LiBe⁶⁺ at a bond length of 0.8, 5dπ state: a lower bound for an excited state, by cutting at its nodes

An electron moves around two fixed nuclei on the z axis: A, of charge 4, at z = −0.4, and B, of charge 3, at z = 0.4. Its distances are a from A and b from B. In atomic units, without the constant Coulomb energy between A and B,
  H = −∇²/2 + V, with V = −4/a − 3/b.
Use the prolate spheroidal coordinates λ = 5(a + b)/4 and μ = 5(a − b)/4, and let p = λ² − μ², so that λ ≥ 1, −1 ≤ μ ≤ 1 and V = 5μ/(2p) − 35λ/(2p). The eigenfunctions with angular momentum 1 about the axis can be taken to be (x + iy) times a function of λ times a function of μ. E is the energy of the one with two nodes in λ and one node in μ, named here by its united-atom limit. Numerically, E ≈ −0.992932 (computed). The task is to prove E ≥ −0.995 without a basis set.

With the factor x + iy taken out, 0.32p(H + 0.995) acts as the sum of
  L = −(λ² − 1)∂²/∂λ² − 4λ∂/∂λ + 0.3184λ² − 5.6λ and
  M = −(1 − μ²)∂²/∂μ² + 4μ∂/∂μ + 0.8μ − 0.3184μ².
Let F be L's eigenvalue with two nodes, and G be M's with one node. If −0.995 is replaced by a higher energy, F + G falls, because p > 0, and it vanishes at E. So the claim is that F + G ≥ 0. Numerically F ≈ −3.8438 and G ≈ 3.8717, so the two lower bounds can afford to lose 0.0279 between them.

To bound an eigenvalue with n nodes, cut the range at any n points. Vanishing there is n conditions, so by the min–max principle the eigenvalue is at least the lowest of the pieces' own lowest eigenvalues, for functions that vanish at the cuts. Nothing is lost if the cuts are at the true nodes. By Barta's inequality, a piece's lowest eigenvalue is at least the infimum of w = Lφ/φ, or Mφ/φ, for any smooth φ that is positive inside it. Take φ to be exp(−S) times a factor that vanishes at the cuts, with separate coefficients in S on each piece. Each round works on one variable, and first tries moving its cuts, if any are free to move. If there are none, or that wins back too little of the loss, it adds a term instead. The terms to try are drawn at random from a short list, with some constants sized from the computed mean of λ on its outermost piece. They are judged by the total over the pieces, since moving the cuts can share out a gain. Optimized values are only computed. The losses come from the printed numbers, as does the final percentage, which is rounded up.

A hydrogen-like 5d orbital with this energy has its radial nodes at r ≈ 1.54 and 3.42. At that distance from the axis in the midplane, λ = √(1 + 6.25r²), so first cut at λ = 4 and 8.6.
On 1 ≤ λ ≤ 4, with φ = (4 − λ) exp(−αλ),
  w = −α²(λ² − 1) + (4α − 5.6)λ + 0.3184λ² − 2α(λ² − 1)/(4 − λ) + 4λ/(4 − λ).
The best choice is α ≈ 0.327, for which inf w ≈ −4.93.
On 4 ≤ λ ≤ 8.6, with φ = (8.6 − λ)(λ − 4) exp(−αλ),
  w = −α²(λ² − 1) + (4α − 5.6)λ + 0.3184λ² − (2 + 50.4λ − 10λ²)/((8.6 − λ)(λ − 4)) + 2α(12.6 − 2λ)(λ² − 1)/((8.6 − λ)(λ − 4)).
The best choice is α ≈ 0.407, for which inf w ≈ −4.20.
On λ ≥ 8.6, with φ = (λ − 8.6) exp(−αλ),
  w = −α²(λ² − 1) + (4α − 5.6)λ + 0.3184λ² + 2α(λ² − 1)/(λ − 8.6) − 4λ/(λ − 8.6).
The best choice is α ≈ 0.384, for which inf w ≈ −6.29.

First cut μ at the node of the united atom's spherical harmonic, μ = 0.
On −1 ≤ μ ≤ 0, with φ = −μ exp(−αμ),
  w = 2α(1 − μ²)/μ + 4 − α²(1 − μ²) + (0.8 − 4α)μ − 0.3184μ².
The best choice is α ≈ 0.000, for which inf w ≈ 2.88.
On 0 ≤ μ ≤ 1, with φ = μ exp(−αμ),
  w = 2α(1 − μ²)/μ + 4 − α²(1 − μ²) + (0.8 − 4α)μ − 0.3184μ².
The best choice is α ≈ 0.033, for which inf w ≈ 4.35.

Round 1. The bounds lose 2.4 on F and 0.99 on G, so work on F. The lowest piece is λ ≥ 8.6. A piece's level rises as it shrinks, so adjust the cuts numerically, towards equal bounds. Rounded, the new cuts are at λ = 4.1 and 8.9, and inf w on the pieces is −5.20, −4.82 and −5.05.

Round 2. The bounds lose 1.4 on F and 0.99 on G, so work on F. An attempt to move the cuts gains little. The piece whose bound is furthest below its own computed level is λ ≥ 8.9, where the best S is about 0.38λ, for which w is 66.6, −0.7, −4.7, 18.5 and 138.9 at λ = 9.2, 10.9, 14.2, 22.6 and 39. Try another term in S:
  term | inf w on each piece
  1/(1 + λ) | −4.54, −3.98, −1.85
  1/(20 + λ) | −4.57, −4.14, −3.21
  ln(20 + λ) | −4.59, −4.18, −4.10
  ln(λ) | −4.55, −3.95, −2.62
Keep 1/(1 + λ), which has the highest total, so that S = αλ + β/(1 + λ).

Round 3. The bounds lose 0.70 on F and 0.99 on G, so work on G. The lowest piece is −1 ≤ μ ≤ 0. A piece's level rises as it shrinks, so adjust the cut numerically, towards equal bounds. Rounded, the new cut is at μ = −0.066, and inf w on the pieces is 3.695 and 3.704.

Round 4. The bounds lose 0.70 on F and 0.18 on G, so work on F. The lowest piece is 1 ≤ λ ≤ 4.1. A piece's level rises as it shrinks, so adjust the cuts numerically, towards equal bounds. Rounded, the new cuts are at λ = 3.86 and 8.47, and inf w on the pieces is −3.967, −3.953 and −3.961.

Round 5. The bounds lose 0.12 on F and 0.18 on G, so work on G. An attempt to move the cut gains little. The piece whose bound is furthest below its own computed level is −0.066 ≤ μ ≤ 1, where the best S is about 0.1326μ, for which w is 4.00, 3.99, 3.93, 3.86 and 3.76 at μ = 0, 0.2, 0.5, 0.7 and 0.9. Try another term in S:
  term | inf w on each piece
  ln(1 + μ²) | 3.8310, 3.8529
  1/(2 − μ) | 3.8509, 3.8648
  1/(2 + μ) | 3.8387, 3.8734
Keep 1/(2 − μ), which has the highest total, so that S = αμ + β/(2 − μ).

Round 6. The bounds lose 0.12 on F and 0.021 on G, so work on F. An attempt to move the cuts gains little. The piece whose bound is furthest below its own computed level is 3.86 ≤ λ ≤ 8.47, where the best S is about 0.4842λ + 3.44/(1 + λ), for which w is −3.58, −3.81, −3.95, −3.70 and −1.01 at λ = 4.1, 5.1, 6.2, 7.2 and 8.1. Try another term in S:
  term | inf w on each piece
  λ² | −3.840, −3.844, −3.961
  ln(10 + λ) | −3.844, −3.831, −3.917
  ln(1 + λ) | −3.853, −3.822, −3.920
  1/λ | −3.878, −3.834, −3.933
  1/(10 + λ) | −3.847, −3.824, −3.923
On the unbounded piece, λ² or λ³ would send w to −∞, so neither is ever used there, and the last entry in such a row is just the old bound.
Keep ln(10 + λ), which has the highest total, so that S = αλ + β/(1 + λ) + γ ln(10 + λ).

Round 7. The bounds lose 0.073 on F and 0.021 on G, so work on F. The lowest piece is λ ≥ 8.47. A piece's level rises as it shrinks, so adjust the cuts numerically, towards equal bounds. Rounded, the new cuts are at λ = 3.865 and 8.483, and inf w on the pieces is −3.8562, −3.8549 and −3.8561.

Round 8. The bounds lose 0.012 on F and 0.021 on G, so work on G. The lowest piece is −1 ≤ μ ≤ −0.066. A piece's level rises as it shrinks, so adjust the cut numerically, towards equal bounds. Rounded, the new cut is at μ = −0.067, and inf w on the pieces is 3.8590 and 3.8569.

Round 9. The bounds lose 0.012 on F and 0.015 on G, so work on G. An attempt to move the cut gains little. The piece whose bound is furthest below its own computed level is −0.067 ≤ μ ≤ 1, where the best S is about 0.1564μ − 0.093/(2 − μ), for which w is 3.934, 3.913, 3.871, 3.857 and 3.902 at μ = 0, 0.2, 0.5, 0.7 and 0.9. Try another term in S:
  term | inf w on each piece
  ln(2 − μ) | 3.8646, 3.8742
  μ³ | 3.8649, 3.8633
  μ⁴ | 3.8644, 3.8752
  μ² | 3.8652, 3.8770
Keep μ², which has the highest total, so that S = αμ + β/(2 − μ) + γμ².

The bounds are now about −3.8562 and 3.8652, whose sum is safely positive. So it is enough to prove F ≥ −3.86 and G ≥ 3.86. On each piece, try subsets of the terms, and keep the fewest that leave room for rounding. Round their coefficients one at a time, optimizing the rest again. With these rounded coefficients, each piece's inequality is one for a polynomial on an interval, and is proved by Bernstein subdivision:
  1 ≤ λ ≤ 3.865: φ = (3.865 − λ) exp(−S) with S = 1.403λ + 1.53/(1 + λ) − 11 ln(10 + λ) gives w ≥ −3.86
  3.865 ≤ λ ≤ 8.483: φ = (8.483 − λ)(λ − 3.865) exp(−S) with S = 0.6071λ + 2.44/(1 + λ) − 2.3 ln(10 + λ) gives w ≥ −3.86
  λ ≥ 8.483: φ = (λ − 8.483) exp(−S) with S = 0.5403λ + 20.6/(1 + λ) − 1.2 ln(10 + λ) gives w ≥ −3.86
  −1 ≤ μ ≤ −0.067: φ = (−0.067 − μ) exp(−S) with S = 0.131μ − 0.021μ² gives w ≥ 3.86
  −0.067 ≤ μ ≤ 1: φ = (0.067 + μ) exp(−S) with S = 0.132μ − 0.022μ² gives w ≥ 3.86
Hence F + G ≥ 0, and E ≥ −0.995, which is within 0.21% of the computed E.